Moments of a positive wave function for a quadratic-plus-sextic potential in five dimensions

(a) A particle in five dimensions has H = −∇² + V with V = r⁶/4 − 4r² (ħ²/2m = 1). E₀ is its lowest energy with angular momentum ℓ = 1. Enclose E₀ by the method of Handy and Bessis, with no trial state.
(b) As in (a), with V = r⁶/4 − 10r².

Bounds are rounded outwards (lower ones down, upper ones up). Gaps and percentages come from the rounded numbers as printed.

(a) Writing ψ = rYf(r), with Y a spherical harmonic, makes f a radial function in 7 dimensions, with ∇²f = f″ + 6f′/r and weight r⁶.

The lowest eigenfunction f is positive, so μₙ = (r²ⁿ e^(−r⁴/8), f) are moments of a positive measure; set μ₀ = 1. Moving H onto the test function gives Eμₙ = (H(r²ⁿ e^(−r⁴/8)), f), which fixes each next moment.

Eμ₀ = μ₁/2 gives μ₁ = 2E. Now μ₁ ≥ 0, that is E ≥ 0.

Eμ₁ = 5μ₂/2 − 14μ₀ gives μ₂ = (4E² + 28)/5. By Cauchy–Schwarz, μ₀μ₂ − μ₁² ≥ 0, that is 7 − 4E² ≥ 0. Its real zeros are near −1.32 and 1.3229. It is negative for E ≥ 1.33, so E₀ < 1.33.

Eμ₂ = 9μ₃/2 − 36μ₁ gives μ₃ = (8E³ + 776E)/45. By Cauchy–Schwarz, μ₁μ₃ − μ₂² ≥ 0, that is −4E⁴ + 359E² − 441 ≥ 0. Its real zeros are near −9.41, −1.12, 1.11611 and 9.41. It is negative on [0, 1.116], so E₀ > 1.116.

Eμ₃ = 13μ₄/2 − 66μ₂ gives μ₄ = (16E⁴ + 6304E² + 33264)/585. By Cauchy–Schwarz, μ₂μ₄ − μ₃² ≥ 0, that is −4E⁶ + 1087E⁴ − 78784E² + 130977 ≥ 0. Its real zeros are near −1.30 and 1.30469. It is negative on [1.305, 1.33], so E₀ < 1.305.

So 1.116 ≤ E₀ ≤ 1.305, a gap of 2.6% of the height above the bottom of the well (7.37). Numerically (uncertified) E₀ ≈ 1.2108. On the same scale the lower bounds 0.000 and 1.116 miss it by 16% and 1.3%, and the upper bounds 1.330 and 1.305 by 1.6% and 1.3%.

(b) Eμ₀ = −11μ₁/2 gives μ₁ = −2E/11. Now μ₁ ≥ 0, that is E ≤ 0.

Eμ₁ = −14μ₀ − 7μ₂/2 gives μ₂ = (4E² − 308)/77. By Cauchy–Schwarz, μ₀μ₂ − μ₁² ≥ 0, that is 4E² − 847 ≥ 0. Its real zeros are near −14.552 and 14.6. It is negative on [−14.5, 0], so E₀ < −14.5.

Eμ₂ = −36μ₁ − 3μ₃/2 gives μ₃ = (1624E − 8E³)/231. By Cauchy–Schwarz, μ₁μ₃ − μ₂² ≥ 0, that is 4E⁴ − 959E² − 17787 ≥ 0. Its real zeros are near −16.0328 and 16.0. It is negative on [−16.03, −14.5], so E₀ < −16.03.

Eμ₃ = μ₄/2 − 66μ₂ gives μ₄ = (−16E⁴ + 4832E² − 121968)/231. By Cauchy–Schwarz, μ₂μ₄ − μ₃² ≥ 0, that is −4E⁶ + 1543E⁴ − 133840E² + 1760913 ≥ 0. Its real zeros are near −16.31923, −10.2, −4.00, 4.00, 10.2 and 16.3. It is negative for E ≤ −16.32, so E₀ > −16.32.

Eμ₄ = 5μ₅/2 − 104μ₃ gives μ₅ = (−32E⁵ + 8000E³ + 93856E)/1155. It must be positive. Its real zeros are near −16.1625, 0 and 16.2. It is negative on [−16.16, −16.03], so E₀ < −16.16.

So −16.320 ≤ E₀ ≤ −16.160, a gap of 2.0% of the height above the bottom of the well (8.04). Numerically (uncertified) E₀ ≈ −16.3039. On the same scale the lower bound misses it by 0.20%, and the upper bounds 0.000, −14.500, −16.030 and −16.160 by 203%, 22%, 3.4% and 1.8%.